Certified correlations of the spin-(3/2, ½, 3/2) Heisenberg chain of linked triangles

Each cell n ∈ ℤ has spins aₙ, bₙ and cₙ of lengths 3/2, ½ and 3/2 (ħ = 1), and

H = Σₙ [aₙ·bₙ + bₙ·cₙ + aₙ·cₙ + 0.5 cₙ·aₙ₊₁].

Bound the mean of O = aₙ·aₙ₊₁, averaged over n, in every ground state, and then other correlations.

Bounds, including those on probabilities, are rounded outwards (lower ones down, upper ones up). Widths and probabilities come from the printed bounds.

The spectrum of O runs from −3.75 to 2.25. A matrix-product state of bond dimension χ = 48 has energy at most U = −4.6056 per cell. A ground state of H is a trial state for H + tΣₙO, so if that operator's energy is at least L(t), then t⟨O⟩ ≥ L(t) − U.

For t = 0.25, that operator is the sum of the translates of

K = a₂·b₂ + b₂·c₂ + a₂·c₂ + 0.15 c₁·a₂ + 0.35 c₂·a₃ + 0.25 a₂·a₃.

The lowest sectors of K begin at −4.463 for total spin ½, −4.4873 for 3/2 and −4.448 for 5/2. So ⟨O⟩ ≥ (−4.488 + 4.6056)/0.25 ≥ 0.470.

Averaged over translations, any state's density matrix on the consecutive sites a₁, b₁, c₁, a₂, b₂, c₂, a₃ (written a₁…a₃) has equal marginals on its first and last four spins. Minimizing the energy over all such matrices, at round values of t picked with hindsight from the optimization below, gives:

t | L(t) | ⟨O⟩
−1 | −6.715 | ≤ 2.110
−0.5 | −5.656 | ≤ 2.101
−0.2 | −5.0539 | ≤ 2.242
0.1 | −4.5308 | ≥ 0.748
0.2 | −4.4026 | ≥ 1.015
0.5 | −4.365 | ≥ 0.481

With t optimized for each side, and shown rounded, the interval closes as follows. Each row rests on separate certificates, which are not printed. At infinite t, H drops out, which leaves a bound on O alone, such as an end of its spectrum. Widths are fractions of the operator's spectral range.

best cluster tried of each length, by L(0) | L(0) | best t (lower, upper) | ⟨O⟩ | width | time
a₁…a₂ | −4.996 | 0.3631, −∞ | 0.003 to 2.25 | 37% | 0.4 s
c₁…a₃ | −4.815 | 0.2279, −∞ | 0.533 to 2.25 | 29% | 0.2 s
a₁…c₂ | −4.815 | 0.2731, −∞ | 0.779 to 2.25 | 25% | 0.3 s
a₁…a₃ | −4.690 | 0.2104, −0.616 | 1.016 to 2.097 | 18% | 3 s

Without any U, a₁…a₃ allows −3.001 to 2.25; with U = −3.49999 (χ = 1), −1.611 to 2.25; with U = −4.293 (χ = 2), −0.035 to 2.25; with U = −4.548 (χ = 4), 0.769 to 2.167; with U = −4.583 (χ = 8), 0.913 to 2.129.

The same method bounds other means. The last two columns, from the density matrix that gives L(0) and from the trial state, are uncertified.

operator | spectral range | proved on a₁…a₃ | width | at L(0) | trial state
aₙ·bₙ | 2 | −1.070 to 0.331 | 70% | −0.303 | −0.273
aₙ·cₙ | 6 | −3.294 to −2.440 | 14% | −2.932 | −2.931
cₙ·aₙ₊₁ | 6 | −2.890 to −1.865 | 17% | −2.439 | −2.257
(cₙ·aₙ₊₁)² | 13.5 | 6.171 to 9.424 | 24% | 7.823 | 7.263
bₙ·aₙ₊₁ | 2 | −0.501 to 0.519 | 51% | 0.161 | 0.176
aₙ·aₙ₊₁ | 6 | 1.016 to 2.097 | 18% | 1.690 | 1.497
bₙ·bₙ₊₁ | 1 | −0.705 to 0.25 | 96% | −0.436 | −0.208
aₙ·bₙ₊₁ | 2 | −1.104 to 0.494 | 80% | 0.063 | −0.106
cₙ·aₙ₊₂ | 6 | −2.468 to −0.453 | 34% | −1.682 | −1.053

These averages over n have consequences. The spins aₙ and bₙ add up to 1 with mean probability 20.9 to 91.0%. The spins aₙ and cₙ are entangled for at least some n, as −2.44 < −2.25, the limit for separable states. The signs of ⟨aₙ·bₙ⟩, ⟨bₙ·aₙ₊₁⟩, ⟨bₙ·bₙ₊₁⟩ and ⟨aₙ·bₙ₊₁⟩ stay open.